Ground-state bootstrap of a soft mode with two components

On the whole of ℝ², with ħ = 1, H = ½(p_x² + p_y²) + V and
  V = −3(x² + y²) − 0.5(x² + y²)² + 0.5x²y² + 0.5(x² + y²)³ − x².
Bound the ground energy E₀ on both sides.

Bounds, including derived ones, are rounded outwards (lower ones down, upper ones up). Widths, growth factors and percentages come from the printed numbers, and keep two significant digits.

Expanded, V = 0.5x⁶ + 1.5x⁴y² + 1.5x²y⁴ + 0.5y⁶ − 0.5x⁴ − 0.5x²y² − 0.5y⁴ − 4x² − 3y². The ground state is invariant under y → −y and x → −x. The partial derivatives of V are
  V_x = 3x⁵ + 6x³y² + 3xy⁴ − 2x³ − xy² − 8x
  V_y = 3x⁴y + 6x²y³ + 3y⁵ − x²y − 2y³ − 6y
Stationarity, ⟨[H, O]⟩ = 0, gives
  O = xp_x: ⟨p_x²⟩ = 3⟨x⁶⟩ + 6⟨x⁴y²⟩ + 3⟨x²y⁴⟩ − 2⟨x⁴⟩ − ⟨x²y²⟩ − 8⟨x²⟩
  O = yp_y: ⟨p_y²⟩ = 3⟨x⁴y²⟩ + 6⟨x²y⁴⟩ + 3⟨y⁶⟩ − ⟨x²y²⟩ − 2⟨y⁴⟩ − 6⟨y²⟩
So E₀ = ⟨ε⟩, with ε = 2x⁶ + 6x⁴y² + 6x²y⁴ + 2y⁶ − 1.5x⁴ − 1.5x²y² − 1.5y⁴ − 8x² − 6y².

Every state has ⟨O†O⟩ ≥ 0, and the ground state also has ⟨O†[H, O]⟩ ≥ 0, as O cannot lower its energy. For O = ∂_x + W, with a polynomial W, these are ⟨P⟩ ≥ 0 and ⟨N⟩ ≥ 0, where
  P = xV_x + W² − W_x, N = ½V_xx − 2WV_x + 0.5|∇W|², and likewise in the other variables.

From below:
  O = ∂_x − 1.2x + x³ + 0.3xy²: P₁ = 4x⁶ + 6.6x⁴y² + 3.09x²y⁴ − 4.4x⁴ − 1.72x²y² − 9.56x² − 0.3y² + 1.2
  O = ∂_y − 0.8y + 1.5x²y + 0.9y³: P₂ = 5.25x⁴y² + 8.7x²y⁴ + 3.81y⁶ − 3.4x²y² − 3.44y⁴ − 1.5x² − 8.06y² + 0.8
  ε − 0.5P₁ − 0.5P₂ = 0.075x⁴y² + 0.105x²y⁴ + 0.095y⁶ + 0.7x⁴ + 1.06x²y² + 0.22y⁴ − 2.47x² − 1.82y² − 1
This equals −3.2 + Σ vᵀGv, where the positive pivots of G's Gaussian elimination show that it is a sum of squares:
  v = (y², x², 1), G = [0.6, 0.63, −1.115; 0.63, 0.7, −1.235; −1.115, −1.235, 2.2], pivots ≈ 0.60, 0.039, 0.021
  v = (y³, x²y, y), G = [0.095, 0.0525, −0.19; 0.0525, 0.075, −0.1; −0.19, −0.1, 0.41], pivots ≈ 0.095, 0.046, 0.029
Hence E₀ ≥ −3.2.

From above:
  O = ∂_x + 1.9x: N₃ = −11.4x⁶ − 22.8x⁴y² − 11.4x²y⁴ + 15.1x⁴ + 12.8x²y² + 1.5y⁴ + 27.4x² − 0.5y² − 2.195
  O = ∂_y + 2.3y: N₄ = −13.8x⁴y² − 27.6x²y⁴ − 13.8y⁶ + 1.5x⁴ + 13.6x²y² + 16.7y⁴ − 0.5x² + 24.6y² − 0.355
  −ε − 0.21N₃ − 0.17N₄ = 0.394x⁶ + 1.134x⁴y² + 1.086x²y⁴ + 0.346y⁶ − 1.926x⁴ − 3.5x²y² − 1.654y⁴ + 2.331x² + 1.923y² + 0.5213
This equals 0.3 + Σ vᵀGv:
  v = (y², x², 1), G = [0.026, 0.023, −0.0585; 0.023, 0.03, −0.0545; −0.0585, −0.0545, 0.2213], pivots ≈ 0.026, 0.0097, 0.089
  v = (xy², x³, x), G = [0.434, 0.3895, −0.98; 0.3895, 0.394, −0.978; −0.98, −0.978, 2.44], pivots ≈ 0.43, 0.044, 0.0088
  v = (y³, x²y, y), G = [0.346, 0.326, −0.84; 0.326, 0.355, −0.793; −0.84, −0.793, 2.04], pivots ≈ 0.35, 0.048, 6.4×10⁻⁴
Hence E₀ ≤ −0.3.

Give weight 1 to x and y and weight 3 to each momentum. Both conditions, for all O up to a total weight, and stationarity, for products of two such O, form a semidefinite program in the moments. Its least and greatest ⟨H⟩ bound E₀, and its duals are checked exactly. The width between the bounds is relative to the zero-point energy, E₀ − min V ≈ 3.48.

constraints | free moments | lower | upper | width | seconds
⟨V⟩ with position moments only | 9 | −6.0001 | none | — | 0.02
weight 3, without ⟨O†[H, O]⟩ ≥ 0 | 9 | −3.13 | none | — | 0.02
weight 3 (12 operators) | 12 | −3.13 | −0.60 | 0.73 | 0.05
weight 4 (21 operators) | 21 | −2.63 | −1.60 | 0.30 | 0.08
weight 5 (33 operators) | 31 | −2.549 | −2.24 | 0.089 | 0.1
weight 6 (51 operators) | 42 | −2.52188 | −2.39 | 0.038 | 0.3
weight 7 (75 operators) | 57 | −2.52170380 | −2.521668 | 1.0×10⁻⁵ | 0.8
weight 8 (105 operators) | 75 | −2.52170358 | −2.52170337 | 6.0×10⁻⁸ | 2

Trial states give E₀ ≤ −2.28 (Hartree product) and E₀ ≤ −2.52170355 (60 oscillator states a variable). The bootstrap's upper bound passes the first at weight 6.

With constraints left out at weight 7, each bound's distance from the opposite end of the best interval, [−2.52170358, −2.52170355], grows by the factor in brackets:

restriction | lower | upper
momenta appear in no product | −2.572 (×2.0×10⁵) | −1.43 (×31000)
no O above weight 3 mixes variables | −2.571 (×2.0×10⁵) | −1.87 (×18000)
⟨O†O⟩ only without momenta | −2.52183 (×510) | −2.428 (×2600)
⟨O†[H, O]⟩ ≥ 0 only to weight 6, stationarity kept | −2.5217052 (×6.6) | −2.476 (×1300)
no O of weight 7 acts on y | −2.52182 (×470) | −2.425 (×2700)

The same constraints bound other means. The further columns are uncertified.

mean of | certified at weight 7 | a loose optimum at weight 3, without ⟨O†[H, O]⟩ ≥ 0 | Hartree product state
x² | [1.09531, 1.09536] | 1.416 | 1.21
y² | [0.39740, 0.39743] | 0.34 | 0.25
x²y² | [0.29616, 0.29618] | 0.27 | 0.30
x⁴ | [1.82573, 1.82582] | 2.174 | 2.04
p_x² | [1.48390, 1.48408] | 1.55 | 1.75

The loose optimum has ⟨x⁴⟩/⟨x²⟩² = 1.08, while the true ratio is in [1.521, 1.522]. O = x − 0.15x³ − 0.09xy² has zero mean, ⟨O[H, O]⟩ ≤ 0.1747 and ⟨O²⟩ ≥ 0.59, so E₁ − E₀ ≤ 0.297 (diagonalization gives 0.246). A Gaussian with variances 0.1 and 0.21, centred at (−1.1, 0), gives E₀ ≤ −2.046, above the best upper bound by 14% of the zero-point energy.